Bounds on the magnetization of the Hubbard model on a chain with four-rings and four sites per cell at n = 1

Spin-½ electrons move on an infinite one-dimensional lattice with sites A, B, C and D in each cell. Each cell's bonds, with the far end's cell offset in brackets, are of four types:
  α: A–C, B–C
  β: C–D
  γ: A–B(1)
  δ: C–C(1)
Coordination numbers are 2 for A and B, 5 for C, and 1 for D.

  H = −Σ_bonds t T_ij + Σ_sites (U/2) q_i²,

with T_ij = Σ_σ (c†_iσ c_jσ + h.c.) and q_i = n_i − 1. Here t = 1 and U = 4. There is n = 1 electron per site. Let m be twice the total Sᶻ per site, and e(m) the lowest energy per site at that m. How large can m be in a ground state, with and without a field term −b m?

Bounds are rounded outwards (lower ones down, upper ones up), the lines' intercepts down and trial values Φ up; a tiny safety margin can shift even round values. Percentages come from the printed numbers, and the percentage of saturation is rounded up.

Lower bounds come from Anderson's argument. In a symmetry-averaged state equivalent terms have equal means, so one cell of H − 2bSᶻ has the same mean as any cluster operator h with the same total coefficient for each type of term. That mean is at least the lowest level of h over all particle numbers, or the sum of these if several clusters share h. The equivalent sites are A ~ B. The coefficients are optimized on the sites A0 C0 B1 C1 (I) and A0 B0 C0 D0 (II), and then on A0 C0 A1 B1 C1 D1 C2, there with T_ij and S_i·S_j allowed on further pairs (S_i the spin at i), in 4 s a point. Sites are named by position, so B1 is site B of cell 1. Upper bounds are from matrix-product states of bond dimension up to 56. The gap between the two is given relative to the energy 0.614 that the lowest trial state gains over uncorrelated sites, filled at random so as to minimize just the on-site terms. These have energy 0.

At m = 1/4, with sites numbered from 1 as listed, the coefficients on four sites, at b = 0.21, round to
  h on I = −1.62(T_12 + T_34)/2 − T_13 − T_24 + 3.97(q_1² + q_3²)/2 + 1.64(q_2² + q_4²)/2 − 0.86(Sᶻ_1 + Sᶻ_3)/2 + 0.23(Sᶻ_2 + Sᶻ_4)/2.
  h on II = −0.38(T_13 + T_23)/2 − T_34 + 0.03(q_1² + q_2²)/2 + 0.36 q_3² + 2 q_4² + 0.02(Sᶻ_1 + Sᶻ_2)/2 − 0.65 Sᶻ_3 − 0.42 Sᶻ_4.
With 0, 1, 2, … electrons the lowest levels are about 5.61, 2.05, −0.54, −1.56, −2.348, −1.56, −0.54, 2.05, 5.61 on I; 2.39, −0.32, −1.189, −1.221, −1.233, −1.221, −1.189, −0.32, 2.39 on II. The proved minima give e ≥ [−2.3476 − 1.2330 + 0.21]/4 ≥ −0.843. A separate certificate, not shown, has less rounded coefficients, and its own minima over all particle numbers give −0.842.

At m = 5/6, the coefficients on four sites, at b = 2.07, round to
  h on I = −2(T_12 + T_34)/2 − T_13 − T_24 + 4(q_1² + q_3²)/2 + 2.02(q_2² + q_4²)/2 − 8.27(Sᶻ_1 + Sᶻ_3)/2 − 3.61(Sᶻ_2 + Sᶻ_4)/2.
  h on II = −T_34 − 0.02 q_3² + 2 q_4² − 0.01(Sᶻ_1 + Sᶻ_2)/2 − 0.53 Sᶻ_3 − 4.14 Sᶻ_4.
The levels are about 6.02, 0.56, −2.90, −5.42, −5.940, −5.42, −2.90, 0.56, 6.02 on I; 1.98, −2.336, −2.338, −2.341, −2.340, −2.341, −2.338, −2.336, 1.98 on II. The proved minima give e ≥ [−5.9401 − 2.3407 + 2.07 × 10/3]/4 ≥ −0.346. A separate certificate with less rounded coefficients gives −0.345.

The table's other lower bounds, including all those on 7 sites, come from separate certificates that are not shown. Unless stated otherwise, what follows uses the better lower bound in each row. Full polarization is m = 1. Each certificate holds at every m, as a line of slope b below e(m).
m | lower bound, 4 sites | lower bound, 7 sites | upper bound | gap | the better bound's line
0 | −0.888 | −0.637 | −0.614 | 3.7% | −0.637
1/4 | −0.842 | −0.615 | −0.567 | 7.8% | −0.66 + 0.18m
1/2 | −0.785 | −0.552 | −0.495 | 9.3% | −0.715 + 0.325m
2/3 | −0.662 | −0.478 | −0.415 | 10% | −0.902 + 0.635m
3/4 | −0.517 | −0.415 | −0.351 | 10% | −1.087 + 0.895m
5/6 | −0.345 | −0.307 | −0.256 | 8.3% | −1.839 + 1.838m
The fully polarized state is a single product state, with e(1) = 0 exactly.

Without a field, no line may lie above a trial energy at the ground state's m. Here the state with m = 0 reaches −0.614, so m ≤ (−0.614 + 0.660)/0.18 ≤ 0.26. That is 26% of saturation at most. The lattice is bipartite with equal sublattices and half filled, so by Lieb's theorem finite periodic samples of even length have singlet ground states. By convexity and spin reversal e(0) is the minimum, so full polarization costs at least 0.000 + 0.614 = 0.614 and at most 0.000 + 0.637 = 0.637 per site. To beat the state with m = 5/6, saturation needs b ≥ (0.000 + 0.256)/(1/6) ≥ 1.536.

In a field, m minimizes e − bm. A line a + sm and a trial value Φ of e − bm then require a + (s − b)m ≤ Φ.
  At b = 0.4 the state with m = 1/2 reaches −0.695, so m ≥ (−0.695 + 0.660)/(0.18 − 0.4) ≥ 0.15 and m ≤ (−0.695 + 1.087)/(0.895 − 0.4) ≤ 0.80.
  At b = 0.7 the state with m = 2/3 reaches −0.881, so m ≥ (−0.881 + 0.715)/(0.325 − 0.7) ≥ 0.44 and m ≤ (−0.881 + 1.839)/(1.838 − 0.7) ≤ 0.85.
  At b = 1.1 the state with m = 3/4 reaches −1.176, so m ≥ (−1.176 + 0.715)/(0.325 − 1.1) ≥ 0.59 and m ≤ (−1.176 + 1.839)/(1.838 − 1.1) ≤ 0.90.
  At b = 1.5 the state with m = 5/6 reaches −1.506, so m ≥ (−1.506 + 0.902)/(0.635 − 1.5) ≥ 0.69 and m ≤ (−1.506 + 1.839)/(1.838 − 1.5) ≤ 0.99.

Convexity also brackets the field that holds a given m between chords (lower limits under 0.01 are left out):
  m = 1/4: b ≤ (−0.495 + 0.615)/0.25 ≤ 0.48
  m = 1/2: b ≥ (−0.552 + 0.614)/0.5 ≥ 0.12 and b ≤ (−0.351 + 0.552)/0.25 ≤ 0.81
  m = 2/3: b ≥ (−0.478 + 0.567)/(5/12) ≥ 0.21 and b ≤ (−0.256 + 0.478)/(1/6) ≤ 1.34
  m = 3/4: b ≥ (−0.415 + 0.495)/0.25 ≥ 0.32 and b ≤ (0.000 + 0.415)/0.25 ≤ 1.66
  m = 5/6: b ≥ (−0.307 + 0.415)/(1/6) ≥ 0.64 and b ≤ (0.000 + 0.307)/(1/6) ≤ 1.85